Density-matrix conditions for a 12-site piece of the triangular lattice in the Hubbard model

The sites, with one orbital each, lie on a triangular grid:

   1   2   3   4
 5       6       7
   8   9      10
            11  12

The 14 nearest-neighbour bonds are 1–2–3–4, 8–9, 10–11–12, 1–5, 2–6, 3–6, 4–7, 5–8, 6–9, 7–10 and 10–12. The Hamiltonian is H = −t Σ hᵢⱼ + U Σ nᵢ↑nᵢ↓, where hᵢⱼ = Σσ (c†ᵢσ cⱼσ + h.c.) hops along a bond. Here t = 1 and U = 8, so energies are in units of t.

We bound E₀, the lowest energy of this finite lattice model with 13 electrons and any spin, by minimizing ⟨H⟩ under conditions that every two-electron density matrix obeys. The dual solutions are verified in interval arithmetic.

Bounds are rounded outwards (lower ones down, upper ones up). Gaps, gains and their percentages come from the printed numbers.

The one-electron levels are −2.528, −2.205, −1.535, −1 (twice), 0.105, 0.808, 1 (twice), 1.450, 1.904 and 2, so 13 free electrons leave an open shell, with one in the orbital at 0.808. The best determinant found gives E₀ ≤ 3.504 and a Lanczos vector of spin 1/2 over 731,808 determinants gives E₀ ≤ 2.177, a correlation energy of 1.327.

Averaged over spin rotations and the four permutations of the sites that preserve H, the one- and two-electron density matrices have 2169 distinct entries, which fix ⟨H⟩ and are tied by ⟨Σnᵢ⟩ = 13 and ⟨c†c(Σnᵢ − 13)⟩ = 0. Condition D asks for ⟨A†A⟩ ≥ 0 for every combination A of products cc, which gives blocks of 78 singlet and 66 triplet pairs. Alone, it lets all 78 electron pairs take the ground state of two electrons with the one-body terms divided by 12. That energy is at least −0.3948 for a singlet and −0.3944 for a triplet, so E₀ ≥ 78×(−0.3948) = −30.7944. This puts 8.38 electrons in one orbital.

Q does the same for c†c†, and G for c†c less a constant, with 144 charge and 144 spin operators. T1 and T2 ask for ⟨A†A + AA†⟩ ≥ 0 with A made of ccc or of c†cc, in which three-electron terms cancel. Here their terms lie on at most two sites or on one of the 16 connected triples. Symmetry splits the blocks further.

conditions | largest block | seconds | E₀ ≥ | gap/correlation energy
DQ | 43 | 4.4 | −3.281 | 411%
DG | 74 | 8.3 | −0.824 | 226%
DQG | 74 | 7.5 | 0.451 | 130%
DQG + T1 | 84 | 16 | 1.022 | 87%
DQG + T2 terms within a bond | 74 | 8.5 | 0.746 | 108%
DQG + T2 terms on any two sites | 206 | 12 | 1.187 | 75%
DQG + T1 + T2 | 260 | 20 | 1.508 | 50%

The optima found violate the missing conditions by these lowest eigenvalues, for A with a unit vector of coefficients over distinct products of spin orbitals.

optimum | Q (singlet, triplet) | G (charge, spin) | T1 (spin ½, 3/2) | T2 (spin ½, 3/2)
D | −5.5, −5.5 | −34, −46 | −5.1, −2.2 | −20, −17
DQ | imposed | −0.85, −0.88 | −0.14, −0.071 | −0.89, −0.88
DG | −0.17, −0.089 | imposed | −0.13, −0.013 | −0.17, −0.094
DQG | imposed | imposed | −0.071, −0.022 | −0.090, −0.078
DQG + T1 | imposed | imposed | imposed | −0.059, −0.069

A most violated T2 operator at the DQG optimum has 4%, 75% and 21% of its weight on one, two and three sites. Of the 1.057 that T1 and T2 gain together, T1 alone brings 54% and T2 within bonds 28%. Taking one block out of DQG lowers its unrounded bound by 1.158 for Q's singlets, 0.538 for G's spin block, 0.292 for D's singlets, 0.128 for G's charge block and 0.034 for Q's triplets, and by under 0.001 for D's triplets. Some of the uncertified optimal moments compare with the symmetry-averaged trial state's as follows.

moment | DQ | DQG | all five | trial state
⟨n₁⟩ | 1.086 | 1.083 | 1.085 | 1.082
⟨n₂⟩ | 1.080 | 1.091 | 1.115 | 1.193
⟨n₃⟩ | 1.098 | 1.093 | 1.123 | 1.154
⟨n₄⟩ | 1.098 | 1.090 | 1.092 | 1.095
⟨n₅⟩ | 1.081 | 1.077 | 1.065 | 1.075
⟨n₁↑n₁↓⟩ | 0.096 | 0.104 | 0.116 | 0.117
⟨n₂↑n₂↓⟩ | 0.093 | 0.115 | 0.151 | 0.216
⟨n₃↑n₃↓⟩ | 0.109 | 0.116 | 0.159 | 0.190
⟨n₄↑n₄↓⟩ | 0.107 | 0.112 | 0.124 | 0.124
⟨n₅↑n₅↓⟩ | 0.092 | 0.098 | 0.097 | 0.103
⟨h₁₂⟩ | 1.034 | 0.767 | 0.802 | 0.711
⟨h₁₅⟩ | 0.947 | 0.747 | 0.722 | 0.837
⟨h₂₃⟩ | 0.601 | 0.572 | 0.598 | 0.578
⟨h₂₆⟩ | 0.744 | 0.578 | 0.589 | 0.511
⟨h₃₄⟩ | 1.141 | 0.787 | 0.826 | 0.872
⟨S₁·S₂⟩ | −0.930 | −0.337 | −0.338 | −0.236
⟨S₁·S₅⟩ | −0.818 | −0.358 | −0.325 | −0.465
⟨S₂·S₃⟩ | −0.267 | −0.148 | −0.117 | −0.050
⟨S₂·S₆⟩ | −0.467 | −0.157 | −0.118 | 0.027
natural occupation 6 | 1.770 | 1.314 | 1.397 | 1.356
natural occupation 7 | 0.530 | 0.769 | 0.787 | 0.991
natural occupation 8 | 0.502 | 0.743 | 0.755 | 0.616

As U varies, the first three rungs give these lower bounds.

U | best determinant | trial spin | E₀ ≤ | DQ | DG | DQG | last gap/correlation energy
−4 | −30.870 | 1/2 | −32.779 | −225.090 | −34.392 | −33.999 | 64%
1 | −11.953 | 1/2 | −12.135 | −12.854 | −12.301 | −12.203 | 37%
2 | −8.488 | 1/2 | −9.167 | −11.020 | −9.739 | −9.476 | 46%
4 | −2.857 | 1/2 | −4.399 | −8.109 | −5.863 | −5.339 | 61%
8 | 3.504 | 1/2 | 2.177 | −3.281 | −0.824 | 0.451 | 130%
16 | 12.708 | 1/2 | 11.786 | 5.337 | 5.733 | 9.515 | 246%